Raising a lower bound with many small moment matrices: two empty orbitals and two lone pairs of germene with its C–Ge bond stretched to 2.80 Å

Germene (CH₄Ge, SMILES C=[GeH2]), with its C–Ge bond stretched from 1.80 to 2.80 Å. We keep 4 electrons in 4 localized RHF/def2-SVP orbitals, and freeze the other 38. Filled in the mean field: 1 = sp(C), 2 = sp(Ge). Empty: 3 = p(Ge), 4 = p(C).

Let a_p and b_p remove an up and a down electron from orbital p, and E_pq = a_p†a_q + b_p†b_q. Then H = Σ h_pq E_pq + ½ Σ (pq|rs) (E_pq E_rs − δ_qr E_ps) is defined by these rounded integrals, with h_pq = h_qp and (pq|rs) = (qp|rs) = (rs|pq). Any others are set to zero. That can drop small repulsion integrals. With that and the rounding, this H is only a model of the active space. Energies are in millihartree.
h11 = −1505, h22 = −1315, h33 = −1014, h44 = −1288, h12 = −103, h13 = −68, h14 = −50, h23 = 76, h24 = −66, h34 = −10
(11|11) = 584, (11|22) = 258, (11|33) = 257, (11|44) = 490, (22|22) = 416, (22|33) = 329, (22|44) = 259, (33|33) = 352, (33|44) = 232, (44|44) = 564
(12|12) = 11, (13|13) = 40, (14|14) = 52, (23|23) = 48, (24|24) = 38, (34|34) = 8
(11|12) = 17, (11|13) = 98, (11|14) = 6, (11|23) = −37, (11|24) = 64, (11|34) = 11, (22|12) = 9, (22|13) = −22, (22|14) = 24, (22|23) = −3, (22|24) = −48, (22|34) = 4, (33|12) = 8, (33|13) = −24, (33|14) = 12, (33|23) = −12, (33|24) = −31, (33|34) = 6, (44|12) = 12, (44|13) = 84, (44|14) = 16, (44|23) = −22, (44|24) = 80, (44|34) = 11
(12|14) = 15, (12|23) = −15, (12|24) = 3, (12|34) = 8, (13|14) = −2, (13|23) = −3, (13|24) = 29, (14|23) = 4, (14|34) = 14, (23|24) = −7, (23|34) = −11, (24|34) = 2

E₀ is the lowest energy of this finite-basis H for N↑ = 2 up and N↓ = 2 down electrons. Write u_p = a_p†a_p and d_p = b_p†b_p for the occupations. ⟨H⟩ is linear in the moments, the expectation values of normal-ordered products, which make up the reduced density matrices (RDMs). As H is real, we can take the state to be real, so that a product and its adjoint have the same moment. We also average every state over exchanging up and down, so that ⟨d1⟩ = ⟨u1⟩ and so on. Minimizing ⟨H⟩ over all values of the moments that meet a chosen set of necessary conditions is a semidefinite program, and gives a lower bound (the variational 2-RDM method, or bootstrap).

The N-representability conditions that we impose are:
- Sum rules: ⟨(N↑ − 2)X⟩ = ⟨(N↓ − 2)X⟩ = 0, where X is 1, a_p†a_q or b_p†b_q.
- Box bounds: a product of occupations has a moment between 0 and 1, and any other moment is within ±0.5.
- ⟨A†A⟩ ≥ 0 for each single operator A that is a product of one or two creators or annihilators.
- The square O†O has ⟨O†O⟩ ≥ 0 for every real combination O of the operators in a chosen basis, so that their moment matrix ⟨A†B⟩ is positive semidefinite. It has a block for each way of changing N↑ and N↓, up to exchanging them: a†a (with b†b and 1), a†b, aa, ba, a†a†, a†b†, a and a†. Complete blocks give the P (pair), Q (hole pair) and G (particle–hole) conditions.

This H is small enough to diagonalize, so we do that first. To make a trial state, we take the main kets of the exact lowest state, and optimize and round their amplitudes. This trial state, which we don't normalize, gives an upper bound. In its kets, pq creates the singlet pair a_p†b_q† + a_q†b_p†, and pp creates a_p†b_p†.
ψ = 100|11 22⟩ − 21|13 24⟩ − 14|22 44⟩ + 13|11 24⟩ − 13|13 22⟩ − 10|11 33⟩ − 10|14 23⟩ − 7|11 44⟩ − 7|22 33⟩ + 6|22 34⟩ + 5|11 34⟩ − 4|12 33⟩ − 4|12 44⟩ + 3|13 44⟩ − 3|24 33⟩ + 3|33 44⟩
Its energy is U ≈ −3667.571, and its correlation energy, counted from its first ket, is 38. The orbitals hold 1.81, 1.83, 0.18 and 0.19 electrons, each rounded separately. By the gap we mean U minus the lower bound, and by a gain or loss a rise or fall of the lower bound. We also solve with complete blocks beforehand, and use that bound and E₀ to judge our progress and decide when to stop.

We start with these operators in the basis:
Complete blocks: a†a, a†b, aa
The bound is then −3684.74.

Small matrices are cheaper than large ones, so instead of enlarging that basis we now choose small sets of operators of one type, and require each set's own moment matrix to be positive semidefinite. Sets may overlap. A step can start a new set, extend one, or merge two, and its cost is the number of new entries below the diagonal. At each step we look for moves that would rule out the current minimizer, and shortlist them by cheap estimates that use ψ. We try each candidate by solving again, and keep the one that gains most for its cost. Those that we show or work through are picked afterwards: the best of each sort of move, and a random sample of the others. Choices are made before rounding, and ties or very near ties are broken arbitrarily. Gains, losses and computed bounds follow from the rounded gaps, so a very small gain or loss shows as zero. Moments, matrix entries, weights and other diagnostics are each rounded from unrounded values, so they can disagree in the last digits, or show as zero when small. Numbers are computed in floating point unless they are called proved. Proved bounds are rounded outwards, and the windows between them come from the printed numbers, as do percentages. By the minimizer we mean the optimal moments, taken near their analytic centre if they aren't unique.

Steps 1 to 4, showing only what we keep:
step | gap | choice | cost | gain
1 | 17.17 | start {b1a1, b4a4} | 1 | 2.32
2 | 14.85 | add b2a2 to {b1a1, b4a4} | 2 | 3.72
3 | 11.13 | add b3a3 to {b1a1, b2a2, b4a4} | 3 | 1.97
4 | 9.16 | add b4a2 to {b1a1, b2a2, b3a3, b4a4} | 4 | 0.62

The dual solution is a certificate: it writes ⟨H⟩ as the bound plus nonnegative terms, such as weighted squares. A term's slack is its value in ψ, so the slacks add up to the gap and show where the bound, or ψ, falls short. In a tight certificate, an operator's square can therefore have a large weight only if the operator nearly annihilates ψ. A certificate's split into squares isn't unique, so squares that we quote in different places can come from different splits.

Step 5. The gap is 8.54. We try 17 candidates, and show 5.
Terms with most slack, taking at most one from each block: the square of b4a4 + 0.71 b3a3 + 0.26 b1a1 + 0.2 b2a2 + … with weight 82 has 1.7; the square of u1 + d1 + 0.73 u4 − 1.43 + … with weight 106 has 1.5; the square of a2†b1 + 0.69 a4†b3 − 0.24 a3†b3 + 0.22 a4†b1 + … with weight 51 has 1.2.
The off-diagonal moments that lower the minimizer's energy most, relative to ψ, are ⟨d4a2†a4⟩ = −0.033 (−0.016 in ψ; coefficient 320 in ⟨H⟩, counting every term with this moment), ⟨a1†a2⟩ = 0.051 (0.039 in ψ; coefficient −412 in ⟨H⟩), ⟨a2†b2†b3a3⟩ = −0.13 (−0.08 in ψ; coefficient 96 in ⟨H⟩) and ⟨d1a1†a3⟩ = −0.148 (−0.138 in ψ; coefficient 392 in ⟨H⟩).
The minimizer has ⟨u2d2⟩ = 0.811 (0.844 in ψ) and ⟨a2†b2†b3a3⟩ = −0.13 (−0.08 in ψ; coefficient 96 in ⟨H⟩). For A = a2†b2†, B = a3†b3† and C = a4†b4†,
⟨A†A⟩ = 1 − 2⟨u2⟩ + ⟨u2d2⟩ = 0.017
⟨A†B⟩ = ⟨a2†b2†b3a3⟩ = −0.131, ⟨B†B⟩ = 1 − 2⟨u3⟩ + ⟨u3d3⟩ = 0.83
⟨A†C⟩ = ⟨a2†b2†b4a4⟩ = −0.105, ⟨B†C⟩ = ⟨a3†b3†b4a4⟩ = 0.03, ⟨C†C⟩ = 1 − 2⟨u4⟩ + ⟨u4d4⟩ = 0.82
So O = A + 0.2B + 0.1C has ⟨O†O⟩ = −0.014, against 0.015 in ψ.
candidate | a violated O | ⟨O†O⟩ | in ψ | cost | gain
add b3a1 to {b1a1, b2a2, b4a2, b3a3, b4a4} | b3a3 − 0.6 b3a1 − 0.5 b4a2 + 0.2 b2a2 | −0.010 | 0.0066 | 5 | 0.67
add b1a3 to {b1a1, b2a2, b4a2, b3a3, b4a4} | b3a3 − 0.5 b1a3 − 0.3 b4a2 + 0.2 b2a2 | −0.0048 | 0.014 | 5 | 0.44
add b2a4 to {b1a1, b2a2, b4a2, b3a3, b4a4} | b4a4 − 0.4 b3a3 + 0.2 b2a4 + 0.17 b4a2 + 0.11 b1a1 | −0.0010 | 0.0075 | 5 | 0.10
start {a1†b1†, a4†b4†} | a1†b1† + 0.17 a4†b4† | −0.00026 | 0.013 | 1 | 0.00
start {a2†b2†, a3†b3†, a4†b4†} | a2†b2† + 0.2 a3†b3† + 0.1 a4†b4† | −0.014 | 0.015 | 3 | 0.42
We start {a2†b2†, a3†b3†, a4†b4†}.

Step 6. The gap is 8.12. We try 18 candidates, and show 6.
Slack in each block or other part of the certificate, leaving out any that rounds to zero: a†a 3.6, a†b 2.1, aa 0.2, ba 1.7, a†b† 0.5.
The minimizer has ⟨u1d1⟩ = 0.803 (0.835 in ψ). For A = a1†b1†, B = a4†b4† and C = a3†b3†,
⟨A†A⟩ = 1 − 2⟨u1⟩ + ⟨u1d1⟩ = 0.0247
⟨A†B⟩ = ⟨a1†b1†b4a4⟩ = −0.135, ⟨B†B⟩ = 1 − 2⟨u4⟩ + ⟨u4d4⟩ = 0.82
⟨A†C⟩ = ⟨a1†b1†b3a3⟩ = −0.101, ⟨B†C⟩ = ⟨a3†b3†b4a4⟩ = 0.03, ⟨C†C⟩ = 1 − 2⟨u3⟩ + ⟨u3d3⟩ = 0.82
So O = A + 0.2B + 0.1C has ⟨O†O⟩ = −0.0073, against 0.012 in ψ.
candidate | a violated O | ⟨O†O⟩ | in ψ | cost | gain
add b3a1 to {b1a1, b2a2, b4a2, b3a3, b4a4} | b3a3 − 0.6 b3a1 − 0.4 b4a2 + 0.2 b2a2 | −0.0081 | 0.0076 | 5 | 0.50
add a1†b1† to {a2†b2†, a3†b3†, a4†b4†} | a1†b1† + 0.7 a2†b2† + 0.2 a3†b3† + 0.2 a4†b4† | −0.024 | 0.018 | 3 | 0.46
add a2†b1† to {a2†b2†, a3†b3†, a4†b4†} | a2†b2† + 0.2 a2†b1† + 0.14 a3†b3† + 0.1 a4†b4† | −0.0033 | 0.0052 | 3 | 0.16
add a2†b3† to {a2†b2†, a3†b3†, a4†b4†} | a2†b2† + 0.2 a2†b3† + 0.15 a3†b3† + 0.1 a4†b4† | −0.0020 | 0.0077 | 3 | 0.10
add a3†b2† to {a2†b2†, a3†b3†, a4†b4†} | a2†b2† + 0.2 a3†b2† + 0.15 a3†b3† + 0.1 a4†b4† | −0.0020 | 0.0077 | 3 | 0.10
start {a1†b1†, a3†b3†, a4†b4†} | a1†b1† + 0.2 a4†b4† + 0.1 a3†b3† | −0.0073 | 0.012 | 3 | 0.12
We add a1†b1† to {a2†b2†, a3†b3†, a4†b4†}.

Step 7. The gap is 7.66. We try 18 candidates, and show 7.
The minimizer has ⟨d3a1†a3⟩ = 0.0319 (0.016 in ψ; coefficient −96 in ⟨H⟩), ⟨a2†b2†b3a3⟩ = −0.117 (−0.083 in ψ; coefficient 96 in ⟨H⟩), ⟨u1d3⟩ = 0.074, ⟨u2d2⟩ = 0.82, ⟨u3d3⟩ = 0.0258 and ⟨a1†b3†b2a2⟩ = −0.004. For O = b3a3 − 0.4 b3a1 + 0.14 b2a2,
⟨O†O⟩ = ⟨u3d3⟩ + 0.16⟨u1d3⟩ + 0.0196⟨u2d2⟩ − 0.8⟨d3a1†a3⟩ + 0.28⟨a2†b2†b3a3⟩ − 0.112⟨a1†b3†b2a2⟩ = 0.0258 + 0.0118 + 0.0161 − 0.0255 − 0.0328 + 0.0004 = −0.0042, against 0.010 in ψ.
candidate | a violated O | ⟨O†O⟩ | in ψ | cost | gain
add b2a1 to {b1a1, b2a2, b4a2, b3a3, b4a4} | b4a4 + 0.2 b4a2 + 0.15 b1a1 + 0.06 b2a2 − 0.03 b2a1 | −0.00083 | 0.0046 | 5 | 0.08
add b3a1 to {b1a1, b2a2, b4a2, b3a3, b4a4} | b3a3 − 0.5 b3a1 − 0.4 b4a2 + 0.2 b2a2 | −0.012 | 0.0059 | 5 | 0.62
add a1†b2† to {a1†b1†, a2†b2†, a3†b3†, a4†b4†} | a1†b1† + 0.9 a2†b2† + 0.5 a1†b2† + 0.2 a3†b3† + 0.2 a4†b4† | −0.014 | 0.0063 | 4 | 0.37
add a2†b4† to {a1†b1†, a2†b2†, a3†b3†, a4†b4†} | a1†b1† − 0.8 a2†b2† + 0.5 a2†b4† + 0.2 a4†b4† | −0.0071 | 0.012 | 4 | 0.06
add a3†b2† to {a1†b1†, a2†b2†, a3†b3†, a4†b4†} | a2†b2† + 0.6 a1†b1† + 0.2 a3†b2† + 0.2 a3†b3† + 0.2 a4†b4† | −0.0031 | 0.015 | 4 | 0.11
start {b3a1, b2a2, b3a3} | b3a3 − 0.4 b3a1 + 0.14 b2a2 | −0.0042 | 0.010 | 3 | 0.11
start {b2a2, b1a3, b3a3} | b3a3 − 0.4 b1a3 + 0.14 b2a2 | −0.0041 | 0.010 | 3 | 0.11
We add b3a1 to {b1a1, b2a2, b4a2, b3a3, b4a4}.

Step 8. The gap is 7.04. We try 18 candidates, and show 5.
candidate | a violated O | ⟨O†O⟩ | in ψ | cost | gain
add b2a1 to {b1a1, b3a1, b2a2, b4a2, b3a3, b4a4} | b4a4 + 0.3 b4a2 + 0.2 b3a1 + 0.19 b1a1 + 0.05 b2a2 − 0.04 b2a1 | −0.0011 | 0.0032 | 6 | 0.08
add b1a2 to {b1a1, b3a1, b2a2, b4a2, b3a3, b4a4} | b3a3 + 0.8 b4a4 + 0.22 b2a2 + 0.2 b1a1 − 0.2 b3a1 − 0.04 b1a2 | −0.0014 | 0.013 | 6 | 0.06
add b1a3 to {b1a1, b3a1, b2a2, b4a2, b3a3, b4a4} | b3a3 − 0.3 b3a1 − 0.3 b4a2 + 0.2 b2a2 − 0.2 b1a3 | −0.00062 | 0.0080 | 6 | 0.07
add a1†b3† to {a1†b1†, a2†b2†, a3†b3†, a4†b4†} | a2†b2† − 0.4 a1†b3† + 0.2 a3†b3† + 0.1 a4†b4† | −0.0059 | 0.015 | 4 | 0.16
add a3†b4† to {a1†b1†, a2†b2†, a3†b3†, a4†b4†} | a1†b1† + a2†b2† + 0.3 a4†b4† + 0.2 a3†b3† − 0.15 a3†b4† | −0.016 | 0.019 | 4 | 0.46
We add a3†b4† to {a1†b1†, a2†b2†, a3†b3†, a4†b4†}.

Step 9. The gap is 6.58. We try 18 candidates, and show 4.
candidate | a violated O | ⟨O†O⟩ | in ψ | cost | gain
add a2†b3† to {a1†b1†, a2†b2†, a3†b3†, a3†b4†, a4†b4†} | a2†b2† + 0.6 a1†b1† + 0.3 a2†b3† + 0.2 a3†b3† + 0.2 a4†b4† − 0.1 a3†b4† | −0.0036 | 0.0084 | 5 | 0.12
add a3†b1† to {a1†b1†, a2†b2†, a3†b3†, a3†b4†, a4†b4†} | a2†b2† − 0.7 a1†b1† − 0.4 a3†b1† + 0.14 a3†b3† | −0.0048 | 0.011 | 5 | 0.11
add a4†b1† to {a1†b1†, a2†b2†, a3†b3†, a3†b4†, a4†b4†} | a1†b1† − 0.2 a4†b1† + 0.15 a4†b4† + 0.1 a3†b3† − 0.06 a3†b4† | −0.0014 | 0.0040 | 5 | 0.11
add a4†b3† to {a1†b1†, a2†b2†, a3†b3†, a3†b4†, a4†b4†} | a2†b2† + 0.9 a1†b1† + 0.23 a3†b3† + 0.2 a4†b4† − 0.1 a3†b4† − 0.1 a4†b3† | −0.0081 | 0.0045 | 5 | 0.29
We add a4†b3† to {a1†b1†, a2†b2†, a3†b3†, a3†b4†, a4†b4†}.

Step 10. The gap is 6.29. We try 18 candidates, and show 7.
Terms with most slack: the square of a2†b1 + 0.52 a4†b3 + 0.45 a1†b2 + 0.29 a2†b3 + … with weight 65 has 1.5; the square of u1 + d1 + 0.92 u4 − 1.81 + … with weight 122 has 1.1; the square of b4a4 + 0.96 b3a3 + 0.22 b1a1 + 0.21 b2a2 + … with weight 44 has 0.7.
candidate | a violated O | ⟨O†O⟩ | in ψ | cost | gain
add b2a1 to {b1a1, b3a1, b2a2, b4a2, b3a3, b4a4} | b4a4 + 0.8 b3a3 + 0.2 b1a1 + 0.2 b2a2 − 0.09 b2a1 | −0.0041 | 0.0069 | 6 | 0.26
add b3a2 to {b1a1, b3a1, b2a2, b4a2, b3a3, b4a4} | b3a3 + 0.6 b4a4 − 0.2 b3a1 + 0.2 b2a2 + 0.2 b3a2 + 0.13 b1a1 | −0.0013 | 0.0092 | 6 | 0.07
add b2a3 to {b1a1, b3a1, b2a2, b4a2, b3a3, b4a4} | b4a4 + 0.7 b3a3 + 0.2 b1a1 + 0.2 b4a2 + 0.16 b2a2 + 0.1 b2a3 | −0.00062 | 0.011 | 6 | 0.03
add b4a3 to {b1a1, b3a1, b2a2, b4a2, b3a3, b4a4} | b4a4 + 0.9 b3a3 + 0.4 b4a3 + 0.2 b1a1 + 0.2 b2a2 | −0.0077 | 0.0052 | 6 | 0.32
add b2a4 to {b1a1, b3a1, b2a2, b4a2, b3a3, b4a4} | b4a4 + 0.3 b3a1 + 0.23 b4a2 − 0.2 b3a3 + 0.2 b2a4 + 0.17 b1a1 | −0.00083 | 0.0037 | 6 | 0.07
add a1†b2† to {a1†b1†, a2†b2†, a3†b3†, a3†b4†, a4†b3†, a4†b4†} | (no short one found with round coefficients and a sizeable violation) | – | – | 6 | 0.01
add a3†b1† to {a1†b1†, a2†b2†, a3†b3†, a3†b4†, a4†b3†, a4†b4†} | a2†b2† − 0.7 a1†b1† − 0.4 a3†b1† + 0.14 a3†b3† | −0.0049 | 0.011 | 6 | 0.11
We add b4a3 to {b1a1, b3a1, b2a2, b4a2, b3a3, b4a4}.

Step 11. The gap is 5.97. We try 15 candidates, and show 6.
candidate | a violated O | ⟨O†O⟩ | in ψ | cost | gain
add b3a2 to {b1a1, b3a1, b2a2, b4a2, b3a3, b4a3, b4a4} | (no short one found with round coefficients and a sizeable violation) | – | – | 7 | 0.01
add b1a3 to {b1a1, b3a1, b2a2, b4a2, b3a3, b4a3, b4a4} | b4a4 + 0.33 b4a2 − 0.3 b3a3 + 0.2 b3a1 + 0.17 b1a1 + 0.15 b1a3 | −0.00050 | 0.0027 | 7 | 0.06
add a1†b3† to {a1†b1†, a2†b2†, a3†b3†, a3†b4†, a4†b3†, a4†b4†} | a2†b2† − 0.8 a1†b1† − 0.4 a1†b3† + 0.14 a3†b3† | −0.0037 | 0.012 | 6 | 0.09
add a1†b4† to {a1†b1†, a2†b2†, a3†b3†, a3†b4†, a4†b3†, a4†b4†} | a1†b1† − 0.22 a1†b4† + 0.15 a4†b4† + 0.1 a3†b3† − 0.05 a4†b3† − 0.01 a3†b4† | −0.00028 | 0.0037 | 6 | 0.02
add a2†b4† to {a1†b1†, a2†b2†, a3†b3†, a3†b4†, a4†b3†, a4†b4†} | a1†b1† − 0.7 a2†b2† + 0.4 a2†b4† + 0.15 a4†b4† | −0.0033 | 0.0082 | 6 | 0.12
add a4†b1† to {a1†b1†, a2†b2†, a3†b3†, a3†b4†, a4†b3†, a4†b4†} | a1†b1† − 0.22 a4†b1† + 0.15 a4†b4† + 0.1 a3†b3† − 0.05 a3†b4† − 0.01 a4†b3† | −0.00028 | 0.0037 | 6 | 0.02
We add a2†b4† to {a1†b1†, a2†b2†, a3†b3†, a3†b4†, a4†b3†, a4†b4†}.

Step 12. The gap is 5.85. We try 18 candidates, and show 5.
candidate | a violated O | ⟨O†O⟩ | in ψ | cost | gain
add b3a2 to {b1a1, b3a1, b2a2, b4a2, b3a3, b4a3, b4a4} | (no short one found with round coefficients and a sizeable violation) | – | – | 7 | 0.01
add b2a4 to {b1a1, b3a1, b2a2, b4a2, b3a3, b4a3, b4a4} | b4a4 + 0.3 b3a1 + 0.2 b4a2 + 0.2 b2a4 + 0.18 b1a1 + 0.1 b4a3 | −0.00093 | 0.0028 | 7 | 0.09
add a1†b3† to {a1†b1†, a2†b2†, a2†b4†, a3†b3†, a3†b4†, a4†b3†, a4†b4†} | a2†b2† − 0.5 a1†b1† − 0.5 a1†b3† − 0.4 a2†b4† + 0.2 a3†b3† | −0.013 | 0.0081 | 7 | 0.29
add a3†b1† to {a1†b1†, a2†b2†, a2†b4†, a3†b3†, a3†b4†, a4†b3†, a4†b4†} | a2†b2† − 0.5 a1†b1† − 0.5 a3†b1† − 0.3 a2†b4† + 0.2 a3†b3† | −0.011 | 0.015 | 7 | 0.24
add a3†b2† to {a1†b1†, a2†b2†, a2†b4†, a3†b3†, a3†b4†, a4†b3†, a4†b4†} | a1†b1† − 0.8 a2†b2† + 0.4 a2†b4† − 0.2 a3†b2† + 0.13 a4†b4† | −0.0018 | 0.010 | 7 | 0.01
We add a1†b3† to {a1†b1†, a2†b2†, a2†b4†, a3†b3†, a3†b4†, a4†b3†, a4†b4†}.

Step 13. The gap is 5.56. We try 17 candidates, and show 7.
Slack by part: a†a 2.6, a†b 2.0, aa 0.4, ba 0.3, a†b† 0.3.
candidate | a violated O | ⟨O†O⟩ | in ψ | cost | gain
add b1a4 to {b1a1, b3a1, b2a2, b4a2, b3a3, b4a3, b4a4} | (no short one found with round coefficients and a sizeable violation) | – | – | 7 | 0.00
add a1†b2† to {a1†b1†, a1†b3†, a2†b2†, a2†b4†, a3†b3†, a3†b4†, a4†b3†, a4†b4†} | a2†b2† − 0.4 a1†b3† − 0.4 a2†b4† + 0.26 a1†b2† − 0.22 a1†b1† + 0.17 a3†b3† | −0.00031 | 0.0032 | 8 | 0.01
add a1†b4† to {a1†b1†, a1†b3†, a2†b2†, a2†b4†, a3†b3†, a3†b4†, a4†b3†, a4†b4†} | a1†b1† − 0.4 a2†b2† + 0.35 a2†b4† + 0.34 a1†b3† − 0.2 a1†b4† + 0.16 a4†b4† | −0.00036 | 0.0029 | 8 | 0.05
add a2†b1† to {a1†b1†, a1†b3†, a2†b2†, a2†b4†, a3†b3†, a3†b4†, a4†b3†, a4†b4†} | a1†b1† + 0.4 a1†b3† + 0.4 a2†b1† + 0.4 a2†b4† + 0.2 a4†b4† | −0.0037 | 0.0022 | 8 | 0.23
add a3†b1† to {a1†b1†, a1†b3†, a2†b2†, a2†b4†, a3†b3†, a3†b4†, a4†b3†, a4†b4†} | a2†b2† − 0.5 a1†b1† − 0.4 a2†b4† − 0.3 a1†b3† − 0.3 a3†b1† + 0.2 a3†b3† | −0.0019 | 0.0094 | 8 | 0.13
add a3†b2† to {a1†b1†, a1†b3†, a2†b2†, a2†b4†, a3†b3†, a3†b4†, a4†b3†, a4†b4†} | (no short one found with round coefficients and a sizeable violation) | – | – | 8 | 0.03
add a4†b2† to {a1†b1†, a1†b3†, a2†b2†, a2†b4†, a3†b3†, a3†b4†, a4†b3†, a4†b4†} | a1†b1† − 0.5 a2†b2† + 0.4 a1†b3† + 0.3 a2†b4† + 0.3 a4†b2† + 0.2 a4†b4† | −0.0013 | 0.0066 | 8 | 0.08
We add a2†b1† to {a1†b1†, a1†b3†, a2†b2†, a2†b4†, a3†b3†, a3†b4†, a4†b3†, a4†b4†}.

Step 14. The gap is 5.33. We try 16 candidates, and show 4.
candidate | a violated O | ⟨O†O⟩ | in ψ | cost | gain
add b2a1 to {b1a1, b3a1, b2a2, b4a2, b3a3, b4a3, b4a4} | b4a4 + 0.3 b3a1 + 0.2 b1a1 + 0.2 b4a2 + 0.07 b2a2 − 0.05 b2a1 | −0.0019 | 0.0026 | 7 | 0.12
add b3a2 to {b1a1, b3a1, b2a2, b4a2, b3a3, b4a3, b4a4} | b4a4 + 0.8 b3a3 + 0.21 b1a1 + 0.2 b2a2 + 0.2 b4a3 + 0.1 b3a2 | −0.00049 | 0.0068 | 7 | 0.02
add b1a4 to {b1a1, b3a1, b2a2, b4a2, b3a3, b4a3, b4a4} | b4a4 + 0.74 b3a3 + 0.24 b4a3 + 0.205 b1a1 + 0.185 b2a2 + 0.05 b1a4 | −0.00010 | 0.0062 | 7 | 0.00
add b3a4 to {b1a1, b3a1, b2a2, b4a2, b3a3, b4a3, b4a4} | b4a4 + 0.2 b3a1 + 0.2 b4a2 + 0.2 b3a4 + 0.17 b1a1 + 0.06 b2a2 | −0.00092 | 0.0015 | 7 | 0.06
We add b2a1 to {b1a1, b3a1, b2a2, b4a2, b3a3, b4a3, b4a4}.

Step 15. The gap is 5.21. We try 15 candidates, and show 4.
candidate | a violated O | ⟨O†O⟩ | in ψ | cost | gain
add b1a2 to {b1a1, b2a1, b3a1, b2a2, b4a2, b3a3, b4a3, b4a4} | b4a4 + 0.8 b3a3 + 0.2 b1a1 + 0.2 b2a2 − 0.06 b2a1 − 0.06 b1a2 | −0.0017 | 0.0026 | 8 | 0.09
add b1a3 to {b1a1, b2a1, b3a1, b2a2, b4a2, b3a3, b4a3, b4a4} | (no short one found with round coefficients and a sizeable violation) | – | – | 8 | 0.00
add b2a3 to {b1a1, b2a1, b3a1, b2a2, b4a2, b3a3, b4a3, b4a4} | (no short one found with round coefficients and a sizeable violation) | – | – | 8 | 0.00
add a4†b2† to {a1†b1†, a1†b3†, a2†b1†, a2†b2†, a2†b4†, a3†b3†, a3†b4†, a4†b3†, a4†b4†} | (no short one found with round coefficients and a sizeable violation) | – | – | 9 | 0.03
We add b1a2 to {b1a1, b2a1, b3a1, b2a2, b4a2, b3a3, b4a3, b4a4}.

We stop here, because the gap meets our target of 5.12. We did try 14 more candidates, which would have gained up to 0.08, but we leave them out. We end with 2 sets and 72 entries, for which the bound is −3672.69 and the gap is 5.12:
set | loss if removed
b1a1, b2a1, b3a1, b1a2, b2a2, b4a2, b3a3, b4a3, b4a4 | 2.22
a1†b1†, a1†b3†, a2†b1†, a2†b2†, a2†b4†, a3†b3†, a3†b4†, a4†b3†, a4†b4† | 2.49

Completing every block, which gives all of P, Q and G, would leave a gap of 4.31. Adding the T1 and T2 conditions as well, ⟨O†O + OO†⟩ ≥ 0 for every cubic O, would leave 0.691.

The sum-of-squares certificate for the conditions that we chose, rounded to rational numbers and verified in exact arithmetic, proves E₀ ≥ −3672.70. These are some of its main squares:
weight | operator | slack
148 | u1 + 0.99 u4 + 0.96 d4 − 1.87 + … | 0.9
74 | a1†b1† + 0.28 a2†b4† + 0.24 a2†b2† + 0.2 a4†b4† + … | 0.1
59 | b1†b4 + 0.81 a1†a4 + 0.36 b2†b1 + 0.34 b2†b3 + … | 0.4
57 | a2†a3 + 0.73 b2†b3 − 0.33 b2†b1 + 0.25 u2 + … | 0.4
19 | b2†b3 − 0.81 a1†a4 + 0.72 b2†b4 − 0.75 + … | 0.2
12 | b1†b3 + 0.82 b2†b4 − 0.8 a2†a1 − 0.8 a4†a3 + … | 0.3
To see why u1 and the constant go together, note that u1|11 22⟩ = |11 22⟩. So this ket of ψ is annihilated by u1 − 1. Its square averages to 0.10 in ψ, against 0.90 for u1 alone.
Note that a1†b1†|22 44⟩ = a4†b4†|11 22⟩. These kets have amplitudes −14 and 100 in ψ, so they cancel in a1†b1† + 0.14 a4†b4†. Its square averages to 0.012 in ψ, against 0.027 for a1†b1† alone.

With the trial state, we have proved −3672.70 ≤ E₀ ≤ −3667.57, a window of 5.13, or 14% of ψ's correlation energy. Our earlier diagonalization gave E₀ ≈ −3668.22, so the lower bound is off by 4.48 and the upper by 0.65.